Slowest relaxation of a stirred mixture of 3 species

N particles react by
2A ⇌ A + B, k = 2 forward, 4 back
A + B ⇌ 2B, k = 1 forward, 2 back
A + B ⇌ 2C, k = 4 forward, 2 back
A + C ⇌ 2C, k = 1 forward, 1 back
2B ⇌ B + C, k = 2 forward, 1 back
at rates k·nn′/N, or k·n(n − 1)/N for like reactants. Bound the master equation's least nonzero decay rate Δ, over all compositions, as N → ∞.

All bounds are rounded outwards (lower ones down, upper ones up). The percentage width comes from the printed bounds.

Write dp/dt = −Hp/N. Detailed balance holds at A:B:C = 2:1:2, so H is similar to a sum of positive terms hᵢⱼ, one for each pair of particles. Two particles: H = [[4,−4,0,0,0,0], [−4,9,0,−4,0,−4], [0,0,1,0,0,−2], [0,−1,0,8,−1,0], [0,0,0,−4,1,0], [0,−4,−1,0,0,6]] on AA,AB,AC,BB,BC,CC. So a pair term has norm at most 13.584.

Upper bounds. The fractions obey a′ = −2a² − ab − ac + 2b² + 3c², b′ = 2a² − 7ab − 4b² + bc + 2c², c′ = 8ab + ac + 2b² − bc − 5c². Near an equilibrium, linear observables are eigenfunctions up to an error of order 1/√N, so each nonzero eigenvalue x of the linearized dynamics is at least Δ. Its matrix is minus the Jacobian. For example, by composition A:B:C,
2:1:2 has [[11,−2,−10], [−1,20,−9], [−10,−18,19]]/5, x(5x² − 50x + 109) = 0, so Δ ≤ (25 − 4√5)/5 ≤ 3.2112.

Lower bounds. H² sums products of pair terms that coincide (≥ 0), share one particle (T) or are disjoint (R ≥ 0). If T + tR ≥ κH for n particles and some fixed t, averaging over the n-subsets of N particles gives T + tR(n − 3)/(N − 3) ≥ κH(N − 2)/(n − 2). For large N the left side is at most H², so Δ ≥ κ/(n − 2). For n = 3, κ is the least generalized eigenvalue away from the zero mode. On the class of connected states on which H acts:
AAA,AAB,AAC,ABB,ABC,ACC,BBB,BBC,BCC,CCC: H = [[12,−8,0,0,0,0,0,0,0,0], [−12,22,0,−12,0,−4,0,0,0,0], [0,0,6,0,−4,−2,0,0,0,0], [0,−6,0,26,−1,0,−12,0,−4,0], [0,0,−4,−4,11,0,0,−4,−2,−12], [0,−8,−2,0,0,8,0,0,0,−6], [0,0,0,−2,0,0,24,−2,0,0], [0,0,0,0,−1,0,−12,10,−2,0], [0,0,0,−8,−1,0,0,−4,8,0], [0,0,0,0,−4,−2,0,0,0,18]], T = [[144,−168,0,80,0,16,0,0,0,0], [−252,418,0,−404,8,−60,96,0,32,24], [0,0,18,16,−16,−14,0,0,8,12], [60,−202,4,502,−28,20,−396,36,−74,12], [0,16,−16,−112,70,24,96,−8,−8,−168], [48,−120,−14,80,24,52,0,0,0,−114], [0,8,0,−66,4,0,408,−50,8,0], [0,0,0,36,−2,0,−300,54,−16,0], [0,32,4,−148,−4,0,96,−32,42,12], [0,16,4,16,−56,−38,0,0,8,222]], κ = −1.417
That proves nothing.

Lower bounds on Δ as n grows. Knabe's version uses only the n-particle gap ε and the pair term's norm, and the other columns are κ/(n − 2):
n | largest matrix | gap ε of H ≥ | Knabe (ε − 13.584)/(n − 2) | t = 0 | t = 1 | t = 100 | seconds
3 | 10 | 3.913 | none | fails (≈ −1.4) | fails (≈ −1.4) | fails (≈ −1.4) | 0.02
4 | 15 | 7.759 | none | 0.251 | 1.01 | 3.117 | 0.02
5 | 21 | 11.22 | none | 0.966 | 1.81 | 3.183 | 0.02
7 | 36 | 17.81 | 0.8452 | 1.61 | 2.41 | 3.199 | 0.03
10 | 66 | 27.54 | 1.7445 | 2.03 | 2.73 | 3.2044 | 0.04
15 | 136 | 43.66 | 2.31 | 2.33 | 2.92 | 3.2072 | 0.1
25 | 351 | 75.82 | 2.70 | 2.56 | 3.05 | 3.2090 | 0.7

So 3.2090 ≤ Δ ≤ 3.2112, a width of 0.069% of the upper bound. A worst state (uncertified) at n = 25, t = 100 has mean composition 40:21:39%, against 40:20:40% for the best equilibrium above.